From D towards DQG, one inequality at a time: nitrosomethane (CH₃NO), (8e, 7o)

The model geometry is Cs, with these bond lengths in Å: C–N 1.44; N–O 1.21; C–H1, C–H2 1.09; C–H3 1.09. Angles: O–N–C 117°, H3–C–N 114°, H1–C–N 107°. Dihedrals: H1–C–N–O −123°, H3–C–N–O 0°. H is the Coulomb Hamiltonian of 8 electrons in the 7 natural orbitals of a ¹A′ CASSCF/cc-pVDZ solution, with 8 inner orbitals (7 a′, 1 a″) kept full. This finite model is defined by its integrals in double precision, and its lower bounds say nothing about the continuum.

Orbitals (Cs labels; main atomic weights):
1 (a′): mixed; N 2s 43%, O 2p 33%
2 (a′): σ(C–N); N 2p 52%, C 2p 32%
3 (a′): σ(N–O); O 2p 53%, N 2p 40%
4 (a″): π(N–O); O 2p 59%, N 2p 41%
5 (a″): π*(N–O); N 2p 56%, O 2p 41%
6 (a′): σ*(N–O); N 2p 32%, O 2p 31%, N 2s 19%
7 (a′): σ*(C–N); C 2p 37%, N 2p 36%

The determinant Φ with occupations |2222000⟩ lies at −168.8384 hartree. E is H's lowest singlet eigenvalue, in millihartree (mEh) from there, and −E will be called the correlation energy. Starting from the D lower bound, how much does each short violated inequality of type Q or G buy?

Energy bounds are rounded outwards (lower ones down, upper ones up). The gaps and percentages that follow come from the printed numbers.

⟨H⟩ is linear in the one- and two-electron density matrices (the moments), so its minimum under conditions that every state obeys is a lower bound, here certified in interval arithmetic. The minimizing moments are called the optimum. With annihilators a, occupations n = a†a and their total N, ⟨B†B⟩ ≥ 0 for any linear combination B of monomials aa (D), a†a† (Q) or a†a (G). The moments are spin-invariant, and obey the sum rules ⟨X(N − 8)⟩ = ⟨XS_z⟩ = 0 for X = 1 or a†a.

Full CI (260 ¹A′ functions) gives a state Ψ with the leading weights |2222000⟩ 0.929, |2220200⟩ 0.034, |2211110⟩ 0.013, |2022002⟩ 0.0065, |2202020⟩ 0.0045, |0222200⟩ 0.0029 and occupations 1.992, 1.979, 1.972, 1.912, 0.094, 0.030, 0.022. Ψ proves E ≤ −126.11 and is numerically exact, so a lower bound's gap to that is its own slack. D gives E ≥ −4766.2, a gap of 3679% of the correlation energy, and DQG gives E ≥ −136.76 (8.4%, in 0.2 s). Each step below finds a few monomials that expose a violation in the last optimum, imposes the condition on all their combinations (a small block of its matrix), and minimizes again. Progress is given as a share of the way from D to DQG. Moments are uncertified, and those of the D optimum include the occupations 0.851, 3.016, 3.461, 0.008, 0.008, 0.505, 0.152.

Step 1. The optimum violates G on orbitals 2 [σ(C–N)] and 3 [σ(N–O)]. For B = a†₃↑a₂↓, B†B = n₂↓(1−n₃↑) = n₂↓ − n₂↓n₃↑ has the mean 0.013 in Ψ, but −3.023 in that optimum. Then E ≥ −4291.6, up by 474.6, and 10% of the way.

Step 2. The optimum violates Q on orbital 2 [σ(C–N)]. For B = a†₂↑a†₂↓, B†B = (1−n₂↑)(1−n₂↓) = 1 − n₂↑ − n₂↓ + n₂↑n₂↓ has the mean 0.009 in Ψ, but −1.730 in that optimum. Then E ≥ −3770.2, up by 521.4, and 22% of the way.

Step 3. The optimum violates G on orbitals 1 [mixed] and 3 [σ(N–O)]. For B = a†₃↑a₁↑, B†B = n₁↑(1−n₃↑) = n₁↑ − n₁↑n₃↑ has the mean 0.014 in Ψ, but −1.269 in that optimum. Then E ≥ −3607.9, up by 162.3, and 25% of the way.

Step 4. The optimum violates G on orbitals 1 [mixed], 2 [σ(C–N)] and 4 [π(N–O)]. Take B₁ = a†₁↑a₄↑ and B₂ = a†₂↑a₄↑.
rounded mean of | Ψ | after step 3
B₁†B₁ = (1−n₁↑)n₄↑ = n₄↑ − n₁↑n₄↑ | 0.004 | −0.181
B₂†B₂ = (1−n₂↑)n₄↑ = n₄↑ − n₂↑n₄↑ | 0.010 | −0.263
B₁†B₂ = −n₄↑a†₂↑a₁↑ | 0.000 | −1.056
The last column's −0.263 for B₂ is already impossible, and the cross term makes it worse. For B = B₁ + B₂, ⟨B†B⟩ = −0.181 − 0.263 − 2×1.056 = −2.556, against 0.014 in Ψ. Then E ≥ −3437.7, up by 170.2, and 29% of the way.

Step 5. The optimum violates G on orbitals 2 [σ(C–N)], 3 [σ(N–O)], 4 [π(N–O)] and 5 [π*(N–O)]. Take B₁ = a†₄↓a₅↓ and B₂ = a†₂↑a₃↑.
rounded mean of | Ψ | after step 4
B₁†B₁ = (1−n₄↓)n₅↓ = n₅↓ − n₄↓n₅↓ | 0.043 | 0.393
B₂†B₂ = (1−n₂↑)n₃↑ = n₃↑ − n₂↑n₃↑ | 0.010 | −0.203
B₁†B₂ = a†₅↓a₄↓a†₂↑a₃↑ = a†₂↑a†₅↓a₄↓a₃↑ | 0.000 | −0.964
The last column's −0.203 for B₂ is already impossible, and the cross term makes it worse. For B = B₁ + B₂, ⟨B†B⟩ = 0.393 − 0.203 − 2×0.964 = −1.738, against 0.053 in Ψ. Then E ≥ −3333.8, up by 103.9, and 31% of the way.

Step 6. The optimum violates Q on orbitals 3 [σ(N–O)] and 4 [π(N–O)]. Take B₁ = a†₃↑a†₄↓ and B₂ = a†₃↓a†₄↑.
rounded mean of | Ψ | after step 5
B₁†B₁ = (1−n₃↑)(1−n₄↓) = 1 − n₃↑ − n₄↓ + n₃↑n₄↓ | 0.006 | −0.216
B₂†B₂ = (1−n₃↓)(1−n₄↑) = 1 − n₃↓ − n₄↑ + n₃↓n₄↑ | 0.006 | −0.216
B₁†B₂ = a₄↓a₃↑a†₃↓a†₄↑ = a†₃↓a†₄↑a₄↓a₃↑ | −0.003 | 0.548
The last column's −0.216 for B₁ is already impossible, and the cross term makes it worse. For B = B₁ − B₂, ⟨B†B⟩ = −0.216 − 0.216 − 2×0.548 = −1.528, against 0.018 in Ψ. Then E ≥ −3314.6, up by 19.2, and 31% of the way.

Step 7. The optimum violates G on orbitals 2 [σ(C–N)], 3 [σ(N–O)], 4 [π(N–O)] and 5 [π*(N–O)]. Take B₁ = a†₂↑a₅↓ and B₂ = a†₃↑a₄↓.
rounded mean of | Ψ | after step 6
B₁†B₁ = (1−n₂↑)n₅↓ = n₅↓ − n₂↑n₅↓ | 0.001 | −0.019
B₂†B₂ = (1−n₃↑)n₄↓ = n₄↓ − n₃↑n₄↓ | 0.008 | −0.199
B₁†B₂ = a†₅↓a₂↑a†₃↑a₄↓ = −a†₃↑a†₅↓a₄↓a₂↑ | 0.000 | 0.651
The last column's −0.199 for B₂ is already impossible, and the cross term makes it worse. For B = B₁ − B₂, ⟨B†B⟩ = −0.019 − 0.199 − 2×0.651 = −1.520, against 0.009 in Ψ. Then E ≥ −3241.2, up by 73.4, and 33% of the way.

Step 8. The optimum violates G on orbitals 3 [σ(N–O)] and 4 [π(N–O)]. Take B₁ = a†₄↓a₃↓ and B₂ = a†₃↑a₄↑.
rounded mean of | Ψ | after step 7
B₁†B₁ = n₃↓(1−n₄↓) = n₃↓ − n₃↓n₄↓ | 0.041 | −0.025
B₂†B₂ = (1−n₃↑)n₄↑ = n₄↑ − n₃↑n₄↑ | 0.011 | −0.101
B₁†B₂ = a†₃↓a₄↓a†₃↑a₄↑ = a†₃↑a†₃↓a₄↓a₄↑ | 0.003 | −0.732
The last column's −0.101 for B₂ is already impossible, and the cross term makes it worse. For B = B₁ + B₂, ⟨B†B⟩ = −0.025 − 0.101 − 2×0.732 = −1.590, against 0.058 in Ψ. Then E ≥ −3227.6, up by 13.6, and 33% of the way.

Step 9. The optimum violates G on orbitals 2 [σ(C–N)], 4 [π(N–O)] and 7 [σ*(C–N)]. Take B₁ = a†₇↑a₄↓ and B₂ = a†₂↑a₄↓.
rounded mean of | Ψ | after step 8
B₁†B₁ = n₄↓(1−n₇↑) = n₄↓ − n₄↓n₇↑ | 0.946 | 0.066
B₂†B₂ = (1−n₂↑)n₄↓ = n₄↓ − n₂↑n₄↓ | 0.010 | 0.003
B₁†B₂ = −n₄↓a†₂↑a₇↑ | −0.001 | −0.728
In the last column the cross term's size exceeds the Cauchy–Schwarz limit √(0.066×0.003) = 0.014. For B = B₁ + B₂, ⟨B†B⟩ = 0.066 + 0.003 − 2×0.728 = −1.387, against 0.954 in Ψ. Then E ≥ −3167.6, up by 60.0, and 35% of the way.

Step 10. The optimum violates Q on orbitals 1 [mixed] and 3 [σ(N–O)]. Take B₁ = a†₁↑a†₃↓ and B₂ = a†₃↑a†₃↓.
rounded mean of | Ψ | after step 9
B₁†B₁ = (1−n₁↑)(1−n₃↓) = 1 − n₁↑ − n₃↓ + n₁↑n₃↓ | 0.000 | 0.298
B₂†B₂ = (1−n₃↑)(1−n₃↓) = 1 − n₃↑ − n₃↓ + n₃↑n₃↓ | 0.006 | −0.063
B₁†B₂ = −(1 − n₃↓)a†₃↑a₁↑ | 0.000 | 0.628
The last column's −0.063 for B₂ is already impossible, and the cross term makes it worse. For B = B₁ − B₂, ⟨B†B⟩ = 0.298 − 0.063 − 2×0.628 = −1.021, against 0.006 in Ψ. Then E ≥ −3092.7, up by 74.9, and 36% of the way.

Some later steps, taken in the same way:
step | type | the block's lowest eigenvalue | E ≥ | of the way | gap over −E
15 | Q | −0.45 | −2891.2 | 41% | 2193%
20 | Q | −0.35 | −2644.7 | 46% | 1997%
30 | G | −0.49 | −2267.3 | 54% | 1698%
40 | Q | −0.37 | −1903.3 | 62% | 1409%

At step 10, withdrawing the block of step 1, 2, 3, 4, 5, 6, 7, 8, 9 or 10 would cost 43.7, 76.4, 130.5, 169.2, 167.9, 55.0, 23.2, 29.6, 95.6 or 74.9 mEh. After step 40, the whole matrices still have an eigenvalue of −1.0 in Q and −3.6 in G.